Weighted cluster bounds for the Emery model on the CuO₂ plane

Spin-½ holes move on an infinite two-dimensional lattice with sites A, B and C in each cell. A is copper, and the rest oxygen. Each cell's bonds, with the far end's cell offset in brackets, are of two types:
  α (Cu–O): A–B, A–C, B–A(1,0), C–A(0,1), with t = 1, V = 0.5
  β (O–O): B–C, B–C(1,0), C–B(0,1), B–C(1,−1), with t = 0.5, V = 0
Coordination numbers are 4 for A, and 6 for B and C.

  H = Σ_bonds [−t T_ij + V n_i n_j] + Σ_sites [U d_i + ε n_i],

with T_ij = Σ_σ (c†_iσ c_jσ + h.c.), n_i = n_i↑ + n_i↓ and d_i = n_i↑ n_i↓. Here U = 8, ε = 0 on A; U = 3, ε = 1 on B and C. There are n = 4/9 holes per site, or 4/3 per cell, and e is the ground-state energy per site. How well do clusters of 2 to 8 sites bound e from below?

Bounds are rounded outwards (lower ones down, upper ones up), and levels are rounded down unless marked “about”. Unless stated otherwise, gaps and percentages come from the printed numbers.

Single bonds. Sharing each site's terms equally among its bonds writes H − μ Σ n_i, with μ = −2, as a sum of two-site operators h.
  α, 4 per cell (1 = A, 2 = B): h = −T_12 + 0.5 n_1 n_2 + 2 d_1 + 0.5 d_2 + 0.5(n_1 + n_2). Its covalent and two ionic singlets form [[1.5, −√2, −√2], [−√2, 3, 0], [−√2, 0, 1.5]]. With N = 0 to 4 holes the lowest levels are 0, −0.5, −0.2545, 2.5 and 6.5.
  β, 4 per cell (1 = B, 2 = C): h = −0.5 T_12 + 0.5(d_1 + d_2) + 0.5(n_1 + n_2). Its covalent and even ionic singlets form [[1, −1], [−1, 1.5]]. The levels are 0, 0, 1.25 − 0.25√17 ≥ 0.2192, 1.5 and 3.
A cell has ⟨Σ n_i⟩ = 4/3, so e ≥ [4 × (−0.5) + 4 × (0) − 2 × 4/3]/3 ≥ −1.5556.

Upper bounds come from trial states. Uncorrelated sites, filled at random so as to minimize just the on-site terms, have energy 2/9. A Hartree–Fock state in a tripled cell (local spins up to 0.20, hardly any net spin, densities that differ by up to 0.07 on equivalent sites) gives e ≤ −0.6404. Separate strips holding 13/16 of the bonds, in matrix-product states of bond dimension 50, give e ≤ −0.6148. A gap is the distance from a lower bound to −0.6404, relative to the energy 2/9 + 0.6404 ≈ 0.8626 gained over the uncorrelated sites.

Anderson's clusters. Averaging a ground state over the lattice's symmetries keeps its energy and gives equivalent terms equal means. The equivalent sites are B ~ C. So if a cluster operator h has the same total coefficient, for each type of term, as one cell of H − μ Σ n_i, then 3e − (4/3)μ = ⟨h⟩, which is at least the lowest level λ of h over all sectors of particle number and Sᶻ. Each bound has its own best μ, and a cluster's means refer to a mixture of the lowest states of h with the right density. The table gives the lower bound on e when each total is shared equally, and when the shares are optimized. Sites are named by position, so B10 is site B of cell (1,0).
row | sites | shape | bonds | largest sector | equal weights | optimized | gap | seconds
(a) | A00 B00 C00 | triangle | 2α 1β | 9 | −1.3013 | −1.3013 | 77% | <0.1
(b) | B01 C10 A11 B11 | two triangles | 3α 2β | 36 | −1.2676 | −1.2481 | 70% | <0.1
(c) | B01 C10 A11 B11 C11 | four triangles | 4α 4β | 100 | −1.1513 | −1.1513 | 59% | <0.1
(d) | A01 B01 C10 A11 B11 C11 | four triangles, one dangling site | 5α 4β | 400 | −1.0929 | −0.9871 | 40% | 0.4
(e) | A01 B01 C01 C10 A11 B11 C11 | five triangles | 6α 5β | 1225 | −1.0866 | −0.9322 | 34% | 1
(f) | B00 B01 A10 B10 C10 A11 B11 | four triangles | 6α 4β | 1225 | −1.0836 | −0.9632 | 37% | 0.9
(g) | A00 B00 C00 A01 B01 A10 C10 A11 | four triangles, 4-ring | 8α 4β | 4900 | −0.9220 | −0.9220 | 33% | 2
(h) | B01 B02 C10 A11 B11 C11 A12 B12 | six triangles | 7α 6β | 4900 | −1.0509 | −0.8865 | 29% | 5

Number the sites as listed, from 1. Row (b) has bonds α 13 23 34, β 12 24. Its optimized weights, at μ = −2.01, round to
  h = −3.8(T_13 + T_34)/2 − 0.2 T_23 − 2(T_12 + T_24)/2 + 8 d_3 + 3.68(d_1 + d_4)/2 + 2.32 d_2 + 0.28(n_1 n_3 + n_3 n_4)/2 + 1.72 n_2 n_3 + 4.83(n_1 + n_4)/2 + 1.19 n_2 + 2.01 n_3.
With 0, 1, 2, … holes the lowest levels are about 0.00, −1.063, −1.065, 1.82, 5.26, 9.31, 14.39, 23.34, 38.06. The proved minimum gives e ≥ [−1.0648 − 2.01 × 4/3]/3 ≥ −1.2483. A separate certificate, not shown, has less rounded coefficients, and its own minimum over all particle numbers gives −1.2481.

Row (d) has bonds α 12 24 34 45 46, β 23 26 35 56. Its optimized weights, at μ = 0.41, round to
  h = −1.69 T_12 − 1.22 T_24 − 0.32(T_34 + T_46)/2 − 0.77 T_45 − 1.39(T_23 + T_26)/2 − 0.61(T_35 + T_56)/2 + 1.97 d_1 + 6.03 d_4 + 3.5 d_2 + 1.75(d_3 + d_6)/2 + 0.75 d_5 − 0.82 n_1 n_2 + 0.71 n_2 n_4 + 1.75(n_3 n_4 + n_4 n_6)/2 + 0.36 n_4 n_5 + 2.08 n_2 − 1.03(n_3 + n_6)/2 + 0.13 n_5 + 0.76 n_1 − 1.17 n_4.
The levels are about 0.00, −2.24, −3.509, −3.509, −3.507, −3.16, −2.76, −1.79, −0.66, 2.34, 6.05, 12.69, 23.54. The proved minimum gives e ≥ [−3.5093 + 0.41 × 4/3]/3 ≥ −0.9876. A separate certificate with less rounded coefficients gives −0.9871.

Row (h) has bonds α 14 27 34 45 46 67 78, β 13 16 26 35 56 68. In its certificate, at μ = 0.16, h is the sum over rows of the coefficient times the average of the operators.
operators | equal share | mean at equal shares (uncertified) | optimized coefficient, rounded
T_ij on α bonds, total −4:
  T_14, T_45 | 2/7 | 0.84 | −0.56
  T_27, T_78 | 2/7 | 0.83 | 0.11
  T_34 | 1/7 | 0.89 | −0.85
  T_46 | 1/7 | 0.66 | −1.73
  T_67 | 1/7 | 0.81 | −0.97
T_ij on β bonds, total −2:
  T_13, T_35 | 1/3 | 0.78 | 0.16
  T_16, T_56 | 1/3 | 0.54 | −0.91
  T_26, T_68 | 1/3 | 0.68 | −1.25
d_i on A, total 8:
  d_4 | 1/2 | 0.03 | 6.7
  d_7 | 1/2 | 0.02 | 1.3
d_i on B and C, total 6:
  d_1, d_5 | 1/3 | 0.02 | 0.75
  d_2, d_8 | 1/3 | 0.02 | 0.36
  d_3 | 1/6 | 0.03 | 0
  d_6 | 1/6 | 0.05 | 4.89
n_i n_j on α bonds, total 2:
  n_1 n_4, n_4 n_5 | 2/7 | 0.11 | 1.13
  n_2 n_7, n_7 n_8 | 2/7 | 0.10 | 0.11
  n_3 n_4 | 1/7 | 0.14 | 0.16
  n_4 n_6 | 1/7 | 0.21 | 0.36
  n_6 n_7 | 1/7 | 0.20 | 0.24
n_i on B and C, total 1.68:
  n_1, n_5 | 1/3 | 0.37 | −0.63
  n_2, n_8 | 1/3 | 0.36 | 0.04
  n_3 | 1/6 | 0.44 | 0.26
  n_6 | 1/6 | 0.53 | 2.01
n_i on A, total −0.16:
  n_4 | 1/2 | 0.51 | 0
  n_7 | 1/2 | 0.53 | −0.16
The levels are about 0.00, −1.81, −2.829, −2.872, −2.877, −2.874, −2.847, −2.79, −2.63, −2.41, −2.17, −1.92, −0.98, 1.54, 5.27, 13.92, 25.04. The proved minimum gives e ≥ [−2.8768 + 0.16 × 4/3]/3 ≥ −0.8879. A separate certificate with less rounded coefficients gives −0.8865. Equal weights let ⟨T_13⟩ exceed ⟨T_16⟩ by 0.24, and the optimum brings both to about 0.55.

Reweighting (h) gains 0.1644, or 40% of its gap at equal weights. By the unrounded bounds of separate runs, reweighting only n_i n_j gives 11% of that gain, only T_ij gives 9%, only n_i gives 6% and only d_i gives 5%. Reweighting all but n_i n_j gives 97%, all but T_ij gives 16%, all but n_i gives 81% and all but d_i gives 82%.

The gap 0.2461 of (h) splits among the terms of H by the difference of their uncertified means:
term | coefficient per site | mean in the bound | in the best trial state | part of the gap
T_ij on α bonds | −4/3 | 0.735 | 0.678 | 0.076
T_ij on β bonds | −2/3 | 0.548 | 0.448 | 0.067
d_i on A | 8/3 | 0.019 | 0.041 | 0.059
d_i on B and C | 2 | 0.022 | 0.042 | 0.040
n_i n_j on α bonds | 2/3 | 0.140 | 0.144 | 0.003
n_i on B and C | 2/3 | 0.407 | 0.409 | 0.001

Result: −0.8865 ≤ e ≤ −0.6404, a gap of 29%. The lower bound comes from the separate certificate for row (h).